The monomer–dimer gas on a two-dimensional net with coordination 2 and 5

The infinite net has sites A, B and C in each cell (r₁,r₂). The bonds are A–A(0,1), A–B, A–C(−1,−1), A–C(−1,1), B–C, C–C(0,1) and their translates, where a bare letter means cell 0. Dimers cover bonds, no two sharing a site, with activity z = 1. Bound the pressure p = lim (ln Z)/N per site.

Bounds are rounded outwards (lower ones down, upper ones up). Gaps and percentages come from the printed numbers.

By Heilmann–Lieb the matching polynomial's roots are real, with squares x ≤ 4(5 − 1) = 16. So p is the mean of g(x) = ½ ln(1 + x), whose derivatives alternate in sign. By Godsil, ⟨xᵏ⟩ counts closed walks of length 2k on the tree of self-avoiding paths.

From A or C, the paths of 1, 2, … steps number 5, 17, 56, 168, 512, and the closed walks of 2, 4, … steps 5, 5² + 4×4 + 1 = 42, 5³ + 2×5×17 + 4×4² + 1² + 56 = 416, then 4460 and 50004.
From B, the paths of 1, 2, … steps number 2, 8, 32, 104, 304, and the closed walks of 2, 4, … steps 2, 2² + 2×4 = 12, 2³ + 2×2×8 + 2×4² + 32 = 104, then 1048 and 11384.
With five rings of 4 bonds per cell, the mean first departs from that on the tree of all non-reversing paths at k = 4: 3336 − 8×5/3 = 9968/3.

For k = 0, 1, …, the moments mₖ = ⟨xᵏ⟩ begin 1, 4, 32, 312, 9968/3, 111392/3, 427412, 15055864/3. The means of (16 − x)xᵏ begin 12, 32, 200, 5008/3, 16032, 500036/3.

A Gauss, Radau or Lobatto rule replaces the spectrum by a few weighted nodes with the same moments up to order K, fixing none, one or both ends of x's range as nodes. The others are the roots of a polynomial that is orthogonal under the weight which vanishes at those ends. The rule integrates a Hermite interpolant of g, whose remainder has one sign, so rules with a node at 0 give lower bounds and the others upper bounds.
K = 1: Lobatto gives (3/4) g(0) + (1/4) g(16), so p ≥ 0.354.
   Gauss gives g(4), so p ≤ 0.805.
K = 2: Radau gives (1/2) g(0) + (1/2) g(8), so p ≥ 0.549.
   Radau gives (9/10) g(8/3) + (1/10) g(16) ≈ 0.585 + 0.142, so p ≤ 0.727.
K = 3: Lobatto gives (43/100) g(0) + (512/975) g(25/4) + (7/156) g(16) ≈ 0 + 0.5201 + 0.0636, so p ≥ 0.583.
   Gauss, from the roots of 2x² − 23x + 28, gives 0.7004 g((23 − √305)/4) + 0.299591 g((23 + √305)/4) ≈ 0.30424 + 0.36077, so p ≤ 0.666.
K = 4: Radau, from the roots of 21x² − 310x + 842, gives (137/421) g(0) + 0.4664 g(3.588) + 0.2082 g(11.17) ≈ 0 + 0.355 + 0.260, so p ≥ 0.615.
   Radau, from the roots of 129x² − 1278x + 1258, gives 0.642533 g(1.10835) + 0.3376605 g(8.798629) + (137/6917) g(16) ≈ 0.239634 + 0.385312 + 0.028058, so p ≤ 0.654.
K = 5: Lobatto, from the roots of 111x² − 1482x + 3472, gives 0.2959 g(0) + 0.45459 g(3.0308) + 0.2411 g(10.32) + 0.008378 g(16) ≈ 0 + 0.3168 + 0.2925 + 0.0119, so p ≥ 0.621.
   Gauss, from the roots of 3x³ − 54x² + 232x − 136, gives 0.5223 g(0.6940) + 0.31902 g(5.562) + 0.15863 g(11.74) ≈ 0.138 + 0.300 + 0.202, so p ≤ 0.640.
K = 6: Radau, from the roots of 27948x³ − 591369x² + 3464862x − 4807586, gives 0.2397 g(0) + 0.3999 g(2.014) + 0.2314 g(7.079) + 0.1290 g(12.07) ≈ 0 + 0.2206 + 0.2417 + 0.1658, so p ≥ 0.6281.
   Radau, from the roots of 83844x³ − 1400703x² + 5409138x − 2742950, gives 0.4882 g(0.5957) + 0.32396 g(4.8979) + 0.184504 g(11.2125) + 0.003357 g(16) ≈ 0.11407 + 0.28745 + 0.23086 + 0.00476, so p ≤ 0.6372.

Gaps are relative to the last row's midpoint, p ≈ 0.632, and some odd K are skipped.
K | p ≥ | p ≤ | gap/p
6 | 0.6281 | 0.6372 | 1.4%
7 | 0.6294 | 0.6342 | 0.76%
8 | 0.6311 | 0.6336 | 0.40%
10 | 0.63194 | 0.63261 | 0.11%
12 | 0.63216 | 0.63236 | 0.032%
14 | 0.632222 | 0.632279 | 0.0090%
These rules and 14 exact moments took 1 s. The Mayer series begins 2 − 8 + 52 − 1246/3 ≈ −369.3, with growing terms. Over a range of z, K = 8 gives:
z | p ≥ | p ≤
1/4 | 0.289177 | 0.289201
1/2 | 0.44082 | 0.44116
1 | 0.6311 | 0.6336
2 | 0.854 | 0.865
4 | 1.101 | 1.131
10 | 1.450 | 1.527

The covered share of the sites is ρ = ⟨zx/(1 + zx)⟩. Its derivatives in x alternate too, and the rules without the top node are Padé approximants. These are the first few.
ρ ≤ 4z/(1 + 4z) = 0.8000
ρ ≥ 4z/(1 + 8z) ≥ 0.4444
ρ ≤ (8z + 28z²)/(2 + 23z + 28z²) ≤ 0.6793
ρ ≥ (84z + 568z²)/(21 + 310z + 842z²) ≥ 0.5558
ρ ≤ (12z + 120z² + 136z³)/(3 + 54z + 232z² + 136z³) ≤ 0.6306
K = 14 gives 0.60554 ≤ ρ ≤ 0.60600. The Bethe approximation, which ignores rings, gives p ≈ 0.63173, and that lies 0.078% of p below the lower bound.